A two-electron InAs quantum dot in a magnetic field

Two electrons move in a continuous plane with ħω₀ = 1 meV of parabolic confinement and a perpendicular field of 0.3 T. InAs is modelled by one band with m* = 0.023, dielectric constant 15.2 and |g*| = 15, taking 1 hartree = 27211.4 meV and μ_B = 0.057884 meV/T as exact. Is the ground state a singlet or a triplet?

Bounds on ε, on energies and on the fields at which levels change order are rounded outwards (lower ones down, upper ones up). Percentages come from the printed bounds.

In meV, ½ħω_c = 0.057884 × 0.3/0.023 = 0.755009, ħω = √(1² + 0.755009²) = 1.25301, and the effective hartree is 27211.4 × 0.023/15.2² = 2.70889. So the relative motion is p² + r²/4 + λ/r with λ = √(2.70889/1.25301) = 1.47034. If λ/r raises its lowest level of angular momentum m by ε, the energy is 1.25301(2 + m + ε) − 0.755009m, less 15 × 0.057884 × 0.3 = 0.26048 for the triplets of odd m. Only m ≥ 0 can win.

In the free state, Bazley gives ε ≥ min(λ/⟨r⟩, 2), and first order ε ≤ λ⟨r⟩/(2m + 1). The tangent 1/r ≥ 3/2a − r²/2a³ leaves an oscillator.
m | ⟨r⟩ | Bazley | a | tangent | first order
0 | √(π/2) | 1.173 | 1.7 | 1.2974 + 1(√0.4014 − 1), so 0.930 | 1.843
1 | (3/2)√(π/2) | 0.782 | 2.2 | 1.0025 + 2(√0.7238 − 1), so 0.704 | 0.922
2 | (15/8)√(π/2) | 0.625 | 2.6 | 0.8483 + 3(√0.8327 − 1), so 0.585 | 0.692

Now let f be that state times n powers of r. Rayleigh–Ritz gives upper bounds, and the inner projection λ/r ≥ λ|g⟩⟨g|r|g⟩⁻¹⟨g|, on the functions g = (free Hamiltonian − energy)f, gives lower ones.
m | at λ = 0 | simple bounds | n = 8
0 | 2.506 | [3.975, 4.816] | [4.21040, 4.21041]
1 | 2.744 | [3.723, 3.899] | [3.81937, 3.81938]
2 | 3.502 | [4.285, 4.370] | [4.33947, 4.33948]
The tangent at a = 2.9 puts m = 3 above 4.380 even with the Zeeman term, and rises by about 0.42 for each further m. So the ground state is the m = 1 triplet, with the m = 0 singlet 0.39102 to 0.39104 meV higher. The simple bounds already decide among the listed m.

The first five m have these energies at other fields, where a higher m may lie lower.
B (T) | ħω | λ | m = 0 | m = 1 | m = 2 | m = 3 | m = 4
0 | √(1 + 0²) = 1.000 | 1.646 | [3.484, 3.485] | [3.953, 3.954] | [4.745, 4.746] | [5.630, 5.631] | [6.555, 6.556]
0.075 | √(1 + 0.188752²) = 1.01766 | 1.632 | [3.535, 3.536] | [3.761, 3.762] | [4.445, 4.446] | [5.092, 5.093] | [5.911, 5.912]
0.15 | √(1 + 0.3775²) = 1.069 | 1.592 | [3.683, 3.684] | [3.687, 3.688] | [4.291, 4.292] | [4.733, 4.734] | [5.477, 5.478]
0.45 | √(1 + 1.133²) = 1.511 | 1.339 | [4.931, 4.932] | [4.197, 4.198] | [4.700, 4.701] | [4.543, 4.544] | [5.219, 5.220]
0.6 | √(1 + 1.510²) = 1.811 | 1.223 | [5.753, 5.754] | [4.710, 4.711] | [5.236, 5.237] | [4.857, 4.858] | [5.576, 5.577]
0.9 | √(1 + 2.265²) = 2.476 | 1.046 | [7.520, 7.521] | [5.922, 5.923] | [6.562, 6.563] | [5.802, 5.803] | [6.674, 6.675]

These selected pairs of levels provably change order:
m | n | between (T) | width/upper end | time
0 and 1 | 2 | 0.1496 and 0.1538 | 2.7% | 0.25 s
0 and 1 | 3 | 0.15114 and 0.15121 | 0.046% | 0.23 s
0 and 1 | 4 | 0.15116 and 0.15117 | 0.0066% | 0.21 s
1 and 3 | 8 | 0.74783 and 0.74784 | 0.0013% | 0.23 s